Lowest level of a hexomino with free and attractive walls

· A · ·
B C D E
· F · ·

In the union of these 6 unit squares, a particle has the energy ∫|∇ψ|² + ∮αψ², so that ∂ψ/∂n + αψ = 0 on the boundary. Here α = −1 along the top of B and the left of A; and α = 0 (free, or Neumann) on every other wall. Bound the lowest eigenvalue λ, in the continuum. Then bound the probabilities of some well-occupied squares.

Bounds, including those on probabilities, are rounded outwards (lower ones down, upper ones up). Gaps and the probabilities' ranges come from the printed bounds.

A constant ψ gives λ ≤ (−1×2)/6 = −1/3. Along a straight run of squares, the energy per unit probability is at least the lowest level of an interval with the same length and end coefficients.

direction | runs | length | α at the ends | level ≥
along x | A | 1 | −1, 0 | −1.440
along x | BCDE | 4 | 0, 0 | 0
along x | F | 1 | 0, 0 | 0
along y | ACF | 3 | 0, 0 | 0
along y | B | 1 | −1, 0 | −1.440
along y | D, E | 1 | 0, 0 | 0

No square's two runs are cheaper than A's, so slicing gives λ ≥ −1.44.

From above, try a piecewise bilinear ψ with these corner values:

 · 18 10  ·  ·
18 14  7  3  2
10  7  5  3  2
 ·  4  4  ·  ·

Summed over A to F, ∫|∇ψ|² = (412 + 412 + 268 + 64 + 6 + 34)/6 = 598/3 and ∫ψ² = (5608 + 5608 + 2578 + 760 + 228 + 916)/36 = 7849/18. The integral of ψ² is 1544/3 where α = −1. So λ ≤ −5676/7849 ≤ −0.7231.

Hersch's method gives each shared edge its own number p, and adds p∫ψ² over that edge to the energy on one side and −p∫ψ² on the other, which changes nothing in total. Each square then separates into intervals with these Robin coefficients at their ends (α at walls), and λ is at least the lowest square's level. The table gives each interval's two coefficients and its ground state, with rounded constants and coordinates measured within the square, and adds up the exact levels, each rounded down.

square | x ends: ground state | y ends: ground state | level ≥
A | (−1, 0): cosh(1.20(1−x)) | (0.69, 0): cos(0.746(1−y)) | −1.440 + 0.556 = −0.884
B | (0, 0.69): cos(0.746x) | (0, −1): cosh(1.20y) | 0.556 − 1.440 = −0.884
C | (−0.69, 0.89): sinh(0.624(1−x) + 0.87) | (0.69, −0.69): exp(0.69y) | −0.389 − 0.477 = −0.866
D | (−0.89, 0.69): cosh(0.932(1−x) + 0.95) | (0, 0): 1 | −0.869
E | (−0.69, 0): cosh(0.939(1−x)) | (0, 0): 1 | −0.882
F | (0, 0): 1 | (0, −0.69): cosh(0.939y) | −0.882

Hence λ ≥ −0.884, set by A and B. Subdividing tightens this. Each row below uses the optimal p on its grid for the lower bound, and Rayleigh–Ritz with piecewise biquadratic functions for the upper one. Graded parts grow as 1:3:5:… from both ends.

parts per side | numbers p | functions | lower | upper | gap/(−upper) | time
1 | 5 | 39 | −0.880 | −0.861 | 2.2% | 5 ms
2 equal | 34 | 125 | −0.8735 | −0.8647 | 1.0% | 10 ms
4 graded | 164 | 441 | −0.8685 | −0.8661 | 0.28% | 20 ms
8 graded | 712 | 1649 | −0.86700 | −0.86639 | 0.070% | 50 ms
16 graded | 2960 | 6369 | −0.86659 | −0.86643 | 0.018% | 0.3 s

Add a potential ±v where the ground state has probability P. As a trial state it gives λ(±v) ≤ λ ± vP, so with λ ≤ −0.86643, Hersch's lower bounds on λ(+v) and λ(−v) confine P.

place | v | λ(+v) ≥ | λ(−v) ≥ | proved range of P | best trial state
B | 0.05 | −0.84739 | −0.88687 | 38.0% to 40.9% | 39.5%
A | 0.05 | −0.84771 | −0.88656 | 37.4% to 40.3% | 38.8%
C | 0.1 | −0.85313 | −0.88052 | 13.3% to 14.1% | 13.7%
F | 0.1 | −0.86263 | −0.87111 | 3.8% to 4.7% | 4.2%